Five particles on a line with contact forces, of masses 1, 1, 9, 9 and 3

In the 1D continuum (ħ = 1), five particles with masses 1, 1, 9, 9 and 3 have
H = p₁²/2 + p₂²/2 + p₃²/18 + p₄²/18 + p₅²/6 − 6δ(x₁₂) − 2δ(x₁₅) − 2δ(x₂₅) + δ(x₃₄) − 3δ(x₃₅) − 3δ(x₄₅).
E is the bottom of the spectrum at zero total momentum, with no exchange symmetry imposed. Here xᵢⱼ = xᵢ − xⱼ.

Final and intermediate bounds are rounded outwards (lower ones down, upper ones up). Percentage gaps come from the printed bounds.

1. Pairs. If the momentum k is conjugate to a separation x, the lowest level of ak² − gδ(x) is −g²/(4a). A sum of such terms is at least the sum of their minima, and repulsions can be dropped. If each particle splits its kinetic energy equally among its attractive pairs, they get a = 1/2, 7/24, 7/24, 7/72, 7/72, and E ≥ −(36/(1/2) + 2·4/(7/24) + 2·9/(7/72))/4 = −498/7 ≥ −71.15.

2. Local energy. The kinks of ψ = exp(−(3/4)(4|x₁₂| + 2|x₁₅| + 2|x₂₅| − 6|x₃₄| + 9|x₃₅| + 9|x₄₅|)) cancel every δ. With the particles in a given order, ψ decays along each gap at a rate that sums the coefficients across it. Let Q = Σ (change of rate at a particle)²/(its mass). With rates in units of 3/4, Hψ/ψ = −(9/32)Q. Up to symmetry, with relative multiplicities marked ×, the orders are
12345 (×2): rates 6, 4, 7, 22; Q = 6² + 2² + 3²/9 + 15²/9 + 22²/3 = 682/3
12354 (×2): rates 6, 4, 7, 3; Q = 6² + 2² + 3²/9 + 4²/3 + 3²/9 = 142/3
12534 (×2): rates 6, 4, 18, 3; Q = 6² + 2² + 14²/3 + 15²/9 + 3²/9 = 394/3
13245 (×2): rates 6, 9, 7, 22; Q = 6² + 3²/9 + 2² + 15²/9 + 22²/3 = 682/3
13254 (×2): rates 6, 9, 7, 3; Q = 6² + 3²/9 + 2² + 4²/3 + 3²/9 = 142/3
13425 (×2): rates 6, 9, 24, 22; Q = 6² + 3²/9 + 15²/9 + 2² + 22²/3 = 682/3
13452 (×2): rates 6, 9, 24, 6; Q = 6² + 3²/9 + 15²/9 + 18²/3 + 6² = 206
13524 (×2): rates 6, 9, 9, 3; Q = 6² + 3²/9 + 6² + 3²/9 = 74
13542: rates 6, 9, 9, 6; Q = 6² + 3²/9 + 3²/9 + 6² = 74
15234 (×2): rates 6, 24, 18, 3; Q = 6² + 18²/3 + 6² + 15²/9 + 3²/9 = 206
15324 (×2): rates 6, 24, 9, 3; Q = 6² + 18²/3 + 15²/9 + 6² + 3²/9 = 206
31245 (×2): rates 3, 9, 7, 22; Q = 3²/9 + 6² + 2² + 15²/9 + 22²/3 = 682/3
31254 (×2): rates 3, 9, 7, 3; Q = 3²/9 + 6² + 2² + 4²/3 + 3²/9 = 142/3
31425 (×2): rates 3, 9, 24, 22; Q = 3²/9 + 6² + 15²/9 + 2² + 22²/3 = 682/3
31524: rates 3, 9, 9, 3; Q = 3²/9 + 6² + 6² + 3²/9 = 74
34125 (×2): rates 3, 18, 24, 22; Q = 3²/9 + 15²/9 + 6² + 2² + 22²/3 = 682/3
By Barta's inequality a worst order, 12345, gives E ≥ −(9/32)·(682/3) = −1023/16 ≥ −63.94.

3. The same ψ as a trial state. An order's weight is its relative multiplicity (1 unless marked) over the product of its rates:
Σ weights = 2/3696 + 2/504 + 2/1296 + 2/8316 + 2/1134 + 2/28512 + 2/7776 + 2/1458 + 1/2916 + 2/7776 + 2/3888 + 2/4158 + 2/567 + 2/14256 + 1/729 + 2/28512 = 4/243 ≤ 0.016461,
Σ weights·Q = (1364/3)/3696 + (284/3)/504 + (788/3)/1296 + (1364/3)/8316 + (284/3)/1134 + (1364/3)/28512 + 412/7776 + 148/1458 + 74/2916 + 412/7776 + 412/3888 + (1364/3)/4158 + (284/3)/567 + (1364/3)/14256 + 74/729 + (1364/3)/28512 = 116/81 ≥ 1.4320,
so E ≤ −(9/32)·1.4320/0.016461 ≤ −24.46.

Result: −63.94 ≤ E ≤ −24.46. Relative to the trial state's total binding, 24.46, the gaps are 191% (equal shares) and 161% (local energy). Orders equivalent to 12345 hold 3.3% of ψ², and those equivalent to 12354, with the largest weight, hold 24.1%.

The same argument bounds each pair of fragments. Their largest Q (0 for one without attraction) add up to one of these values, each shown for one split:
2345 and 1: 2² + 3²/9 + 15²/9 + 20²/3 = 490/3
1245 and 3: 6² + 9²/9 + 9²/3 + 6² = 108
1234 and 5: 4² + 4² + 6²/9 + 6²/9 = 40
345 and 12: 3²/9 + 15²/9 + 18²/3 + 4² + 4² = 166
245 and 13: 2² + 9²/9 + 11²/3 = 160/3
234 and 15: 2² + 2²/3 = 16/3
125 and 34: 6² + 6² = 72
124 and 35: 4² + 4² + 9²/9 + 9²/3 = 68
So the break-up threshold is at least −(9/32)·166 ≥ −46.69, which is too low for −24.46 to prove binding.